# A lower bound from local energies: one N–O σ bond and two lone pairs of the anion ON[S-]

The anion H₂NOS⁻ (SMILES ON[S-]). Bond lengths in Å: O–N 1.48. We keep 6 electrons in 4 atom-centred combinations of RHF/def2-SVP orbitals, and freeze the other 28. They are 1 = s(S), 2 = sp(O→N), 3 = sp(N→O), 4 = p(S). Only the Coulomb integrals (pp|qq) and the larger exchange integrals (pq|pq) are kept, and the mean field of the others is included in h. Off-diagonal elements of h that are smaller than 20 millihartree are dropped.

H = Σ h_pq E_pq + ½ Σ (pq|rs) (E_pq E_rs − δ_qr E_ps), where E_pq = a†_p↑ a_q↑ + a†_p↓ a_q↓. It is defined by these rounded integrals, in units of 10 millihartree, with h_pq = h_qp and (pq|rs) = (qp|rs) = (rs|pq). Any others are zero.
h11 = −225, h22 = −187, h33 = −182, h44 = −182, h13 = 3, h23 = −35, h34 = 7
(11|11) = 53, (11|22) = 19, (11|33) = 24, (11|44) = 45, (22|22) = 94, (22|33) = 49, (22|44) = 21, (33|33) = 85, (33|44) = 27, (44|44) = 46
(14|14) = 10

Proved bounds are rounded outwards, and the gaps between them come from the printed numbers. Means, estimates and other approximate numbers below are rounded one at a time, so a list of them can miss its exact total in the last digit, and one that shows as zero may just be small. The bounds and gains that are used to compare choices come from unrounded coefficients, so a proof with rounded ones can differ from them. Choices that are combined are tuned again together, so their gains do not simply add.

The aim is to bound the lowest energy E with three up and three down electrons from below, using only a guess at the sizes of the ground state's amplitudes.

## A trial state

For an upper bound use a Gutzwiller state ψ. Start from the determinant with these molecular orbitals, given as unnormalized combinations of orbitals 1 to 4:
two electrons in each of (50, 1, −1, 0), (0, 50, 33, 0) and (0, 3, −4, 50)
Expand it in occupations of the original orbitals, and multiply each term by g_p for every doubly occupied p, with g = (1, 0.65, 0.9, 0.75).
Let z1 be the number of electrons in orbital 1 minus one, m1 its up electrons minus its down electrons, and so on. Summing exactly over the determinants of ψ gives, after rounding,
⟨z⟩ ≈ (1.00, 0.20, −0.17, 0.97)
⟨z²⟩ ≈ (1.00, 0.40, 0.40, 0.97)
The off-diagonal elements of h contribute −68.327 to its energy and the rest of H −680.539, both rounded up, so E ≤ −748.86.

## One square for each pair of determinants

Choose any positive number u_I for each determinant I. If H connects I and J by the element t, take the vector v = u_J |I⟩ ± u_I |J⟩, with the sign of t. The nonnegative operator |t| v v†/(u_I u_J) has that same element, and has |t| u_J/u_I and |t| u_I/u_J on its diagonal. Subtracting one of these for every such pair leaves a diagonal operator, with the values
e_I = H_II − Σ_J |H_IJ| u_J/u_I, summed over J ≠ I.
So E is at least the lowest of these local energies, which is Barta's inequality. The off-diagonal elements of H are the h_pq, for an electron that moves between p and q, and the exchange integrals (pq|pq), for two opposite spins that change places or a pair that moves. Measure the local energies from −693, the lowest H_II, and write a determinant by what each orbital holds.

Taking every u = 1 gives Gershgorin's bound.

The lowest local energies are those of these determinants, and of any with the same sum:
|2↑↓2⟩: 0 − 2·35 − 7 − 3 = −80
|2202⟩: 18 − 2·35 − 2·7 − 2·3 = −72
|22↑↓⟩: 23 − 35 − 2·7 − 3 = −29
So E ≥ −693 − 80 = −773. The mean local energy, weighted by u², is about 21.00.
That mean is the energy of u itself when the signs are ignored, so no choice of u can give a bound above it.

## Improving the guess

Raising u for a determinant raises its own local energy and lowers its neighbours'. So u should grow where the local energy is lowest. Take u to be a product of factors g^f, like a Jastrow factor, where each f is a simple function of the occupations. These are the families to try:
- each orbital's charge: z1, z2, z3, z4
- Gutzwiller factors: z1², z2², z3², z4²
- spins across the strong hops: m2 m3
- charges across the strong hops: z2 z3
- both ends of a strong hop charged: z2² z3²
- other pairs of charges: z1 z3, z1 z4, z2 z4, z3 z4
- other coupled spins: m1 m3, m1 m4, m3 m4
A family is promising if it accounts for much of the variation in the local energy. So each round shows the share of its variance, weighted by u², that a least-squares fit gains from the family. But the bound depends only on the lowest local energies, so a family helps only if it tells those determinants from their neighbours. The last column is the lowest local energy with that family added, when all the g are tuned to make it highest (computed, not proved). We take the best by that column, for up to four rounds. After each choice we tune the g with a preference for values near 1, round them, and then adjust them in steps of 0.01 to raise the bound. That preference, as well as the rounding, can leave the bound below the value in the table.

## Round 1

| family | share of the variance | lowest local energy |
| --- | --- | --- |
| each orbital's charge | 94% | −71.0 |
| Gutzwiller factors | 58% | −63.7 |
| spins across the strong hops | 25% | −75.8 |
| charges across the strong hops | 60% | −76.6 |
| both ends of a strong hop charged | 30% | −76.6 |
| other pairs of charges | 68% | −70.9 |
| other coupled spins | 32% | −80.0 |

Take Gutzwiller factors. Tuning, rounding and adjusting the g gives
u = 6.34^(z1²) · 1.13^(z2²) · 0.79^(z3²) · 5.61^(z4²)

The lowest local energies are those of these determinants, and of any with the same sum, where the ratios are shown rounded:
|2202⟩: 18 − 70·1.1202 − 14·0.2256 − 6·0.1997 ≈ −64.77
|22↑↓⟩: 23 − 14·4.432 − 35·0.699 − 3·0.125 ≈ −63.89
|2↑2↓⟩: 35 − 35·1.4304 − 7·7.1013 ≈ −64.77
So E ≥ −693 − 64.78 = −757.78. The mean local energy, weighted by u², is about 5.25.

## Round 2

| family | share of the variance | lowest local energy |
| --- | --- | --- |
| each orbital's charge | 65% | −55.9 |
| spins across the strong hops | 0% | −63.7 |
| charges across the strong hops | 55% | −63.3 |
| both ends of a strong hop charged | 0% | −63.7 |
| other pairs of charges | 65% | −55.9 |
| other coupled spins | 0% | −63.7 |

Take each orbital's charge. Tuning, rounding and adjusting the g gives
u = 3.35^(z1²) · 0.82^(z2²) · 0.93^(z3²) · 1.62^(z4²) · 3.34^(z1) · 0.57^(z2) · 0.44^(z3) · 1.85^(z4)

The lowest local energies are those of these determinants, and of any with the same sum, where the ratios are shown rounded:
|2↑↓2⟩: 0 − 35·0.9879 − 35·0.5887 − 7·0.1365 − 3·0.0366 ≈ −56.25
|2↑2↓⟩: 35 − 7·7.3240 − 35·1.1422 ≈ −56.25
|2022⟩: 63 − 70·1.6987 ≈ −55.91
So E ≥ −693 − 56.25 = −749.25. The mean local energy, weighted by u², is about −55.77.

## Round 3

| family | share of the variance | lowest local energy |
| --- | --- | --- |
| spins across the strong hops | 0% | −55.9 |
| charges across the strong hops | 0% | −55.9 |
| both ends of a strong hop charged | 0% | −55.9 |
| other pairs of charges | 0% | −55.9 |
| other coupled spins | 0% | −55.9 |

None of these beats the previous table's best by more than 2 millihartree, so stop.

## Where the slack is

The bound is about 0.39 below the upper bound. In ψ the squares account for 0.03 of that, and local energies above the lowest for 0.35. Rounding accounts for the remaining 0.01. A perfect u would make all the local energies equal, and give about −748.88 (computed, not proved), which is the lowest energy if every off-diagonal element of H is made negative. That is E itself, to these digits, so the fermions' signs cost nothing here.

## Result

So −749.25 ≤ E ≤ −748.86 is proved for this Hamiltonian. The window is 0.39 wide (about 3.9 millihartree). Diagonalizing in floating point gives E ≈ −748.88, which isn't part of the proof.

# The same method for one N–O σ bond and two lone pairs of the anion ON[S-] with its O–N bond stretched to 1.70 Å

The anion H₂NOS⁻ (SMILES ON[S-]), with its O–N bond stretched from 1.49 to 1.70 Å. We keep 6 electrons in 4 atom-centred combinations of RHF/def2-SVP orbitals, and freeze the other 28. They are 1 = s(S), 2 = sp(O→N), 3 = p(N→O), 4 = p(S). Only the Coulomb integrals (pp|qq) and the larger exchange integrals (pq|pq) are kept, and the mean field of the others is included in h. Off-diagonal elements of h that are smaller than 20 millihartree are dropped.

H = Σ h_pq E_pq + ½ Σ (pq|rs) (E_pq E_rs − δ_qr E_ps), where E_pq = a†_p↑ a_q↑ + a†_p↓ a_q↓. It is defined by these rounded integrals, in units of 10 millihartree, with h_pq = h_qp and (pq|rs) = (qp|rs) = (rs|pq). Any others are zero.
h11 = −225, h22 = −172, h33 = −172, h44 = −181, h13 = 3, h23 = −23, h34 = 8
(11|11) = 53, (11|22) = 18, (11|33) = 24, (11|44) = 46, (22|22) = 87, (22|33) = 41, (22|44) = 20, (33|33) = 79, (33|44) = 27, (44|44) = 46
(14|14) = 10

The aim is to bound the lowest energy E with three up and three down electrons from below, using only a guess at the sizes of the ground state's amplitudes.

## A trial state

For an upper bound use a Gutzwiller state ψ. Start from the determinant with these molecular orbitals, given as unnormalized combinations of orbitals 1 to 4:
two electrons in each of (50, 1, −1, 0), (0, 25, 14, 0) and (0, 2, −3, 25)
Expand it in occupations of the original orbitals, and multiply each term by g_p for every doubly occupied p, with g = (0.95, 0.55, 0.8, 0.65).
Summing exactly over the determinants of ψ gives, after rounding,
⟨z⟩ ≈ (1.00, 0.26, −0.20, 0.94)
⟨z²⟩ ≈ (1.00, 0.38, 0.37, 0.94)
The off-diagonal elements of h contribute −44.90 to its energy and the rest of H −663.01, both rounded up, so E ≤ −707.91.

## One square for each pair of determinants

The off-diagonal elements of H are the h_pq, for an electron that moves between p and q, and the exchange integrals (pq|pq), for two opposite spins that change places or a pair that moves. Measure the local energies from −674, the lowest H_II, and write a determinant by what each orbital holds.

Taking every u = 1 gives Gershgorin's bound.

The lowest local energies are those of these determinants, and of any with the same sum:
|2↑↓2⟩: 0 − 2·23 − 8 − 3 = −57
|22↑↓⟩: 18 − 23 − 2·8 − 3 = −24
|2202⟩: 20 − 2·23 − 2·8 − 2·3 = −48
So E ≥ −674 − 57 = −731. The mean local energy, weighted by u², is about 25.56.

## Improving the guess

Take u to be a product of factors g^f, like a Jastrow factor, where each f is a simple function of the occupations. These are the families to try:
- each orbital's charge: z1, z2, z3, z4
- Gutzwiller factors: z1², z2², z3², z4²
- spins across the strong hops: m2 m3, m3 m4
- charges across the strong hops: z2 z3, z3 z4
- both ends of a strong hop charged: z2² z3², z3² z4²
- other pairs of charges: z1 z2, z1 z3, z1 z4, z2 z4
- other coupled spins: m1 m3, m1 m4
The last column is the lowest local energy with that family added, when all the g are tuned to make it highest (computed, not proved).

## Round 1

| family | share of the variance | lowest local energy |
| --- | --- | --- |
| each orbital's charge | 92% | −47.7 |
| Gutzwiller factors | 59% | −40.8 |
| spins across the strong hops | 38% | −49.2 |
| charges across the strong hops | 67% | −44.1 |
| both ends of a strong hop charged | 32% | −52.0 |
| other pairs of charges | 82% | −47.6 |
| other coupled spins | 28% | −57.0 |

Take Gutzwiller factors. Tuning, rounding and adjusting the g gives
u = 18.5^(z1²) · 1.11^(z2²) · 0.77^(z3²) · 3.5^(z4²)

The lowest local energies are those of these determinants, and of any with the same sum, where the ratios are shown rounded:
|2↑↓2⟩: 0 − 46·0.8547 − 8·0.2200 − 3·0.0416 ≈ −41.20
|22↑↓⟩: 18 − 16·2.6950 − 23·0.6937 − 3·0.0416 ≈ −41.20
|↑2↓2⟩: 62 − 6·14.24500 − 23·0.69369 − 8·0.22000 ≈ −41.18
So E ≥ −674 − 41.21 = −715.21. The mean local energy, weighted by u², is about 12.37.

## Round 2

| family | share of the variance | lowest local energy |
| --- | --- | --- |
| each orbital's charge | 62% | −34.0 |
| spins across the strong hops | 0% | −40.8 |
| charges across the strong hops | 60% | −34.3 |
| both ends of a strong hop charged | 0% | −40.8 |
| other pairs of charges | 62% | −34.0 |
| other coupled spins | 0% | −40.8 |

Take each orbital's charge. Tuning, rounding and adjusting the g gives
u = 2.21^(z1²) · 0.73^(z2²) · 0.9^(z3²) · 1.12^(z4²) · 2.21^(z1) · 0.62^(z2) · 0.44^(z3) · 1.64^(z4)

The lowest local energies are those of these determinants, and of any with the same sum, where the ratios are shown rounded:
|22↑↓⟩: 18 − 8·3.7571 − 23·0.8749 − 8·0.2704 − 3·0.0811 ≈ −34.59
|2202⟩: 20 − 46·1.0802 − 16·0.2662 − 6·0.1001 ≈ −34.55
|2022⟩: 64 − 46·2.1447 ≈ −34.66
So E ≥ −674 − 34.66 = −708.66. The mean local energy, weighted by u², is about −33.64.

## Round 3

| family | share of the variance | lowest local energy |
| --- | --- | --- |
| spins across the strong hops | 1% | −34.0 |
| charges across the strong hops | 1% | −34.0 |
| both ends of a strong hop charged | 1% | −34.0 |
| other pairs of charges | 1% | −34.0 |
| other coupled spins | 1% | −34.0 |

None of these beats the previous table's best by more than 2 millihartree, so stop.

## Where the slack is

The bound is about 0.75 below the upper bound. In ψ the squares account for 0.24 of that, and local energies above the lowest for 0.51. A perfect u would make all the local energies equal, and give about −707.99 (computed, not proved), which is the lowest energy if every off-diagonal element of H is made negative. That is E itself, to these digits, so the fermions' signs cost nothing here.

## Result

So −708.66 ≤ E ≤ −707.91 is proved for this Hamiltonian. The window is 0.75 wide (about 7.5 millihartree). Diagonalizing in floating point gives E ≈ −707.99, which isn't part of the proof.

# The same method for one N–S π bond and two lone pairs of the anion ON[S-] with its O–N bond stretched to 2.65 Å

The anion H₂NOS⁻ (SMILES ON[S-]), with its O–N bond stretched from 1.49 to 2.65 Å. Bond lengths in Å: N–S 1.74. We keep 6 electrons in 4 atom-centred combinations of RHF/def2-SVP orbitals, and freeze the other 28. They are 1 = s(S), 2 = p(O), 3 = p(N), 4 = p(S). Only the Coulomb integrals (pp|qq) and the larger exchange integrals (pq|pq) are kept, and the mean field of the others is included in h. Off-diagonal elements of h that are smaller than 20 millihartree are dropped.

H = Σ h_pq E_pq + ½ Σ (pq|rs) (E_pq E_rs − δ_qr E_ps), where E_pq = a†_p↑ a_q↑ + a†_p↓ a_q↓. It is defined by these rounded integrals, in units of 10 millihartree, with h_pq = h_qp and (pq|rs) = (qp|rs) = (rs|pq). Any others are zero.
h11 = −218, h22 = −138, h33 = −150, h44 = −174, h14 = −2, h23 = 4, h34 = −9
(11|11) = 54, (11|22) = 14, (11|33) = 24, (11|44) = 46, (22|22) = 73, (22|33) = 22, (22|44) = 15, (33|33) = 71, (33|44) = 28, (44|44) = 47
(14|14) = 9

The aim is to bound the lowest energy E with three up and three down electrons from below, using only a guess at the sizes of the ground state's amplitudes.

## A trial state

For an upper bound use a Gutzwiller state ψ. Start from the determinant with these molecular orbitals, given as unnormalized combinations of orbitals 1 to 4:
two electrons in each of (1, 0, 0, 0), (0, 5, −1, 0) and (0, 1, 7, 10)
Expand it in occupations of the original orbitals, and multiply each term by g_p for every doubly occupied p, with g = (0.9, 0.3, 0.4, 0.6).
Summing exactly over the determinants of ψ gives, after rounding,
⟨z⟩ ≈ (1.00, 0.78, −0.13, 0.35)
⟨z²⟩ ≈ (1.00, 0.79, 0.26, 0.39)
The off-diagonal elements of h contribute −16.324 to its energy and the rest of H −615.147, both rounded up, so E ≤ −631.47.

## One square for each pair of determinants

The off-diagonal elements of H are the h_pq, for an electron that moves between p and q, and the exchange integrals (pq|pq), for two opposite spins that change places or a pair that moves. Measure the local energies from −621, the lowest H_II, and write a determinant by what each orbital holds.

Taking every u = 1 gives Gershgorin's bound.

The lowest local energies are those of these determinants, and of any with the same sum:
|2↑↓2⟩: 0 − 9 − 2·4 = −17
|22↑↓⟩: 1 − 2·9 − 4 − 2 = −23
|2202⟩: 17 − 2·9 − 2·4 = −9
So E ≥ −621 − 23 = −644. The mean local energy, weighted by u², is about 29.19.

## Improving the guess

Take u to be a product of factors g^f, like a Jastrow factor, where each f is a simple function of the occupations. These are the families to try:
- each orbital's charge: z1, z2, z3, z4
- Gutzwiller factors: z1², z2², z3², z4²
- spins across the strong hops: m2 m3, m3 m4
- charges across the strong hops: z2 z3, z3 z4
- both ends of a strong hop charged: z2² z3², z3² z4²
- other pairs of charges: z1 z2, z1 z3, z1 z4, z2 z4
- other coupled spins: m1 m4
The last column is the lowest local energy with that family added, when all the g are tuned to make it highest (computed, not proved).

## Round 1

| family | share of the variance | lowest local energy |
| --- | --- | --- |
| each orbital's charge | 85% | −19.3 |
| Gutzwiller factors | 59% | −13.8 |
| spins across the strong hops | 41% | −16.3 |
| charges across the strong hops | 57% | −17.9 |
| both ends of a strong hop charged | 35% | −18.3 |
| other pairs of charges | 85% | −18.1 |
| other coupled spins | 13% | −23.0 |

Take Gutzwiller factors. Tuning, rounding and adjusting the g gives
u = 3.03^(z1²) · 2.08^(z2²) · 0.59^(z3²) · 1.24^(z4²)

The lowest local energies are those of these determinants, and of any with the same sum, where the ratios are shown rounded:
|2↑↓2⟩: 0 − 8·1.227 − 9·0.476 ≈ −14.10
|22↑↓⟩: 1 − 18·0.7316 − 4·0.2837 − 2·0.4092 ≈ −14.12
|2202⟩: 17 − 18·1.3669 − 8·0.8149 ≈ −14.12
So E ≥ −621 − 14.13 = −635.13. The mean local energy, weighted by u², is about 16.45.

## Round 2

| family | share of the variance | lowest local energy |
| --- | --- | --- |
| each orbital's charge | 56% | −10.6 |
| spins across the strong hops | 0% | −13.7 |
| charges across the strong hops | 55% | −10.8 |
| both ends of a strong hop charged | 0% | −13.7 |
| other pairs of charges | 56% | −10.6 |
| other coupled spins | 0% | −13.7 |

Take other pairs of charges. Tuning, rounding and adjusting the g gives
u = 1.88^(z1²) · 0.68^(z2²) · 0.69^(z3²) · 0.76^(z4²) · 2.62^(z1 z2) · 0.81^(z1 z3) · 1.4^(z1 z4) · 0.9^(z2 z4)

The lowest local energies are those of these determinants, and of any with the same sum, where the ratios are shown rounded:
|22↑↓⟩: 1 − 9·0.816 − 9·0.337 − 4·0.314 − 2·0.139 ≈ −10.91
|2202⟩: 17 − 18·1.226 − 8·0.732 ≈ −10.92
|2↑2↓⟩: 20 − 9·1.9037 − 4·3.1877 − 2·0.4991 ≈ −10.88
So E ≥ −621 − 10.93 = −631.93. The mean local energy, weighted by u², is about −8.67.

## Round 3

| family | share of the variance | lowest local energy |
| --- | --- | --- |
| each orbital's charge | 0% | −10.6 |
| spins across the strong hops | 0% | −10.6 |
| charges across the strong hops | 0% | −10.6 |
| both ends of a strong hop charged | 0% | −10.6 |
| other coupled spins | 0% | −10.6 |

None of these beats the previous table's best by more than 2 millihartree, so stop.

## Where the slack is

The bound is about 0.46 below the upper bound. In ψ the squares account for 0.37 of that, and local energies above the lowest for 0.09. A perfect u would make all the local energies equal, and give about −631.57 (computed, not proved), which is the lowest energy if every off-diagonal element of H is made negative. That is E itself, to these digits, so the fermions' signs cost nothing here.

## Result

So −631.93 ≤ E ≤ −631.47 is proved for this Hamiltonian. The window is 0.46 wide (about 4.6 millihartree). Diagonalizing in floating point gives E ≈ −631.57, which isn't part of the proof.

# The same method for 4 electrons in 5 orbitals of [H₃C···H···CH₂CH=CH₂]⁺ with H1 1.48 Å from C2 and 1.21 Å from C6

The reacting complex [H₃C···H···CH₂CH=CH₂]⁺, with H1 1.48 Å from C2 and 1.21 Å from C6, in a straight line. Bond lengths in Å: C2–H3 1.08. We keep 4 electrons in 5 atom-centred combinations of RHF/6-31G orbitals, and freeze the other 28. They are 1 = sp(C2→H3), 2 = s(H3), 3 = s(H1), 4 = p(C2), 5 = sp(C6). Only the Coulomb integrals (pp|qq) and the larger exchange integrals (pq|pq) are kept, and the mean field of the others is included in h. Off-diagonal elements of h that are smaller than 30 millihartree are dropped.

H = Σ h_pq E_pq + ½ Σ (pq|rs) (E_pq E_rs − δ_qr E_ps), where E_pq = a†_p↑ a_q↑ + a†_p↓ a_q↓. It is defined by these rounded integrals, in units of 5 millihartree, with h_pq = h_qp and (pq|rs) = (qp|rs) = (rs|pq). Any others are zero.
h11 = −397, h22 = −313, h33 = −328, h44 = −377, h55 = −261, h12 = −80, h13 = −10, h14 = −9, h23 = −6, h34 = −55, h35 = −75
(11|11) = 159, (11|22) = 99, (11|33) = 67, (11|44) = 124, (11|55) = 41, (22|22) = 167, (22|33) = 48, (22|44) = 74, (22|55) = 34, (33|33) = 175, (33|44) = 81, (33|55) = 92, (44|44) = 132, (44|55) = 47, (55|55) = 144
(14|14) = 14

The aim is to bound the lowest energy E with two up and two down electrons from below, using only a guess at the sizes of the ground state's amplitudes.

## A trial state

For an upper bound use a Gutzwiller state ψ. Start from the determinant with these molecular orbitals, given as unnormalized combinations of orbitals 1 to 5:
two electrons in each of (20, 18, 1, 1, −1) and (0, −1, 20, 15, 18)
Expand it in occupations of the original orbitals, and multiply each term by g_p for every doubly occupied p, with g = (0.95, 0.7, 0.95, 0.6, 0.65).
Summing exactly over the determinants of ψ gives, after rounding,
⟨z⟩ ≈ (0.20, −0.21, −0.08, −0.54, −0.37)
⟨z²⟩ ≈ (0.43, 0.43, 0.45, 0.59, 0.49)
The off-diagonal elements of h contribute −335.94 to its energy and the rest of H −889.17, both rounded up, so E ≤ −1225.11.

## One square for each pair of determinants

The off-diagonal elements of H are the h_pq, for an electron that moves between p and q, and the exchange integrals (pq|pq), for two opposite spins that change places or a pair that moves. Measure the local energies from −943, the lowest H_II, and write a determinant by what each orbital holds.

Taking every u = 1 gives Gershgorin's bound.

The lowest local energies are those of these determinants, and of any with the same sum:
|↑↓↓0↑⟩: 25 − 2·80 − 2·75 − 55 − 2·10 − 9 = −369
|20↑0↓⟩: 27 − 2·80 − 2·75 − 55 − 2·9 − 14 − 10 − 6 = −386
|20200⟩: 95 − 2·80 − 2·75 − 2·55 − 2·9 − 14 − 2·6 = −369
So E ≥ −943 − 386 = −1329. The mean local energy, weighted by u², is about −195.68.

## Improving the guess

Take u to be a product of factors g^f, like a Jastrow factor, where each f is a simple function of the occupations. These are the families to try:
- each orbital's charge: z1, z2, z3, z4, z5
- Gutzwiller factors: z1², z2², z3², z4², z5²
- spins across the strong hops: m1 m2, m3 m4, m3 m5
- charges across the strong hops: z1 z2, z3 z4, z3 z5
- both ends of a strong hop charged: z1² z2², z3² z4², z3² z5²
- other pairs of charges: z1 z3, z1 z4, z2 z3, z2 z4, z4 z5
- other coupled spins: m1 m3, m1 m4, m2 m3
The last column is the lowest local energy with that family added, when all the g are tuned to make it highest (computed, not proved).

## Round 1

| family | share of the variance | lowest local energy |
| --- | --- | --- |
| each orbital's charge | 8% | −358.0 |
| Gutzwiller factors | 16% | −363.8 |
| spins across the strong hops | 30% | −373.2 |
| charges across the strong hops | 34% | −374.1 |
| both ends of a strong hop charged | 6% | −374.8 |
| other pairs of charges | 36% | −361.7 |
| other coupled spins | 6% | −384.0 |

Take each orbital's charge. Tuning, rounding and adjusting the g gives
u = 1.19^(z1) · 1.14^(z2) · 1.06^(z3) · 0.83^(z4) · 0.85^(z5)

The lowest local energies are those of these determinants, and of any with the same sum, where the ratios are shown rounded:
|↑↓↑↓0⟩: 21 − 80·1.0439 − 80·0.9580 − 55·1.2771 − 75·0.8019 − 55·0.7830 − 14·1.0000 − 9·1.4337 − 6·1.0755 − 9·0.6975 − 6·0.9298 ≈ −357.81
|↑↓↓0↑⟩: 25 − 75·1.24706 − 80·1.04386 − 80·0.95798 − 75·0.80189 − 55·0.78302 − 10·1.12264 − 10·0.89076 − 9·0.69748 ≈ −358.30
|20↑0↓⟩: 27 − 160·0.95798 − 75·1.24706 − 75·0.80189 − 55·0.78302 − 18·0.69748 − 10·0.89076 − 14·0.48648 − 6·1.07547 ≈ −357.74
So E ≥ −943 − 358.3 = −1301.3. The mean local energy, weighted by u², is about −192.41.

## Round 2

| family | share of the variance | lowest local energy |
| --- | --- | --- |
| Gutzwiller factors | 16% | −329.8 |
| spins across the strong hops | 34% | −331.6 |
| charges across the strong hops | 40% | −340.2 |
| both ends of a strong hop charged | 5% | −333.8 |
| other pairs of charges | 48% | −347.1 |
| other coupled spins | 7% | −350.5 |

Take Gutzwiller factors. Tuning, rounding and adjusting the g gives
u = 1.23^(z1) · 0.96^(z2) · 1.08^(z3) · 0.93^(z4) · 0.86^(z5) · 1.1^(z1²) · 0.78^(z2²) · 0.95^(z3²) · 0.97^(z4²) · 0.89^(z5²)

The lowest local energies are those of these determinants, and of any with the same sum, where the ratios are shown rounded:
|↑↓0↓↑⟩: 14 − 75·1.1765 − 80·1.0993 − 55·1.1857 − 80·0.6697 − 14·1.0000 − 9·1.4112 − 10·1.0167 − 9·0.8068 − 6·0.9237 ≈ −330.64
|20↑0↓⟩: 27 − 160·0.90966 − 75·1.06179 − 75·0.67327 − 55·0.84336 − 18·0.70862 − 14·0.57168 − 10·0.75831 − 6·1.08262 ≈ −329.90
|↑↓200⟩: 81 − 150·0.94181 − 110·0.93447 − 80·1.09931 − 80·0.66966 − 10·1.31871 − 9·0.85743 − 6·0.72982 ≈ −329.86
So E ≥ −943 − 330.65 = −1273.65. The mean local energy, weighted by u², is about −205.55.

## Round 3

| family | share of the variance | lowest local energy |
| --- | --- | --- |
| spins across the strong hops | 27% | −319.0 |
| charges across the strong hops | 65% | −311.4 |
| both ends of a strong hop charged | 8% | −325.0 |
| other pairs of charges | 66% | −303.2 |
| other coupled spins | 22% | −322.9 |

Take other pairs of charges. Tuning, rounding and adjusting the g gives
u = 1.5^(z1) · 1.34^(z2) · 1.86^(z3) · 0.5^(z4) · 0.54^(z5) · 0.96^(z1²) · 0.86^(z2²) · 1.59^(z3²) · 0.5^(z4²) · 0.51^(z5²) · 2.8^(z1 z3) · 0.71^(z1 z4) · 2.95^(z2 z3) · 0.85^(z2 z4) · 0.39^(z4 z5)

The lowest local energies are those of these determinants, and of any with the same sum, where the ratios are shown rounded:
|↑↓↑↓0⟩: 21 − 80·0.9242 − 75·0.9051 − 55·1.1534 − 80·0.7375 − 55·0.5480 − 14·1.0000 − 9·0.7910 − 9·0.5778 − 6·0.6434 − 6·0.3339 ≈ −305.58
|20↑↓0⟩: 52 − 160·1.08204 − 55·1.31060 − 75·0.95361 − 55·0.48224 − 10·0.69619 − 9·0.52371 − 6·0.47570 ≈ −305.78
|20200⟩: 95 − 160·0.9522 − 150·0.9672 − 110·0.7630 − 18·0.5312 − 12·0.6530 − 14·0.1290 ≈ −305.57
So E ≥ −943 − 305.79 = −1248.79. The mean local energy, weighted by u², is about −244.55.

## Round 4

| family | share of the variance | lowest local energy |
| --- | --- | --- |
| spins across the strong hops | 64% | −292.7 |
| charges across the strong hops | 0% | −303.2 |
| both ends of a strong hop charged | 3% | −294.7 |
| other coupled spins | 52% | −298.1 |

Take spins across the strong hops. Tuning, rounding and adjusting the g gives
u = 1.54^(z1) · 1.34^(z2) · 1.59^(z3) · 0.51^(z4) · 0.6^(z5) · 1.49^(z1²) · 1.37^(z2²) · 1.57^(z3²) · 0.54^(z4²) · 0.61^(z5²) · 2.46^(z1 z3) · 0.69^(z1 z4) · 2.58^(z2 z3) · 0.8^(z2 z4) · 0.5^(z4 z5) · 0.41^(m1 m2) · 0.92^(m3 m4) · 0.85^(m3 m5)

The lowest local energies are those of these determinants, and of any with the same sum, where the ratios are shown rounded:
|↑↓0↑↓⟩: 0 − 75·1.1191 − 80·1.0088 − 55·1.2615 − 80·0.6944 − 10·0.4348 − 6·0.3922 ≈ −296.27
|↑↓↓↑0⟩: 7 − 80·0.96185 − 75·0.89354 − 55·1.21584 − 80·0.72824 − 55·0.50036 − 10·0.37034 − 10·0.34741 ≈ −296.79
|↑↓200⟩: 81 − 150·0.92712 − 110·0.82247 − 80·1.06332 − 80·0.65875 − 10·0.54619 − 9·0.30459 − 6·0.37690 ≈ −296.77
So E ≥ −943 − 296.8 = −1239.8. The mean local energy, weighted by u², is about −275.47.

## Where the slack is

The bound is about 14.69 below the upper bound. In ψ the squares account for 10.18 of that, and local energies above the lowest for 4.51. A perfect u would make all the local energies equal, and give about −1229.68 (computed, not proved), which is the lowest energy if every off-diagonal element of H is made negative. The rest of the way to E is the price of ignoring the signs, which can't all be favourable around every loop of moves.

## Result

So −1239.80 ≤ E ≤ −1225.11 is proved for this Hamiltonian. The window is 14.69 wide (about 73 millihartree). Diagonalizing in floating point gives E ≈ −1226.06, which isn't part of the proof.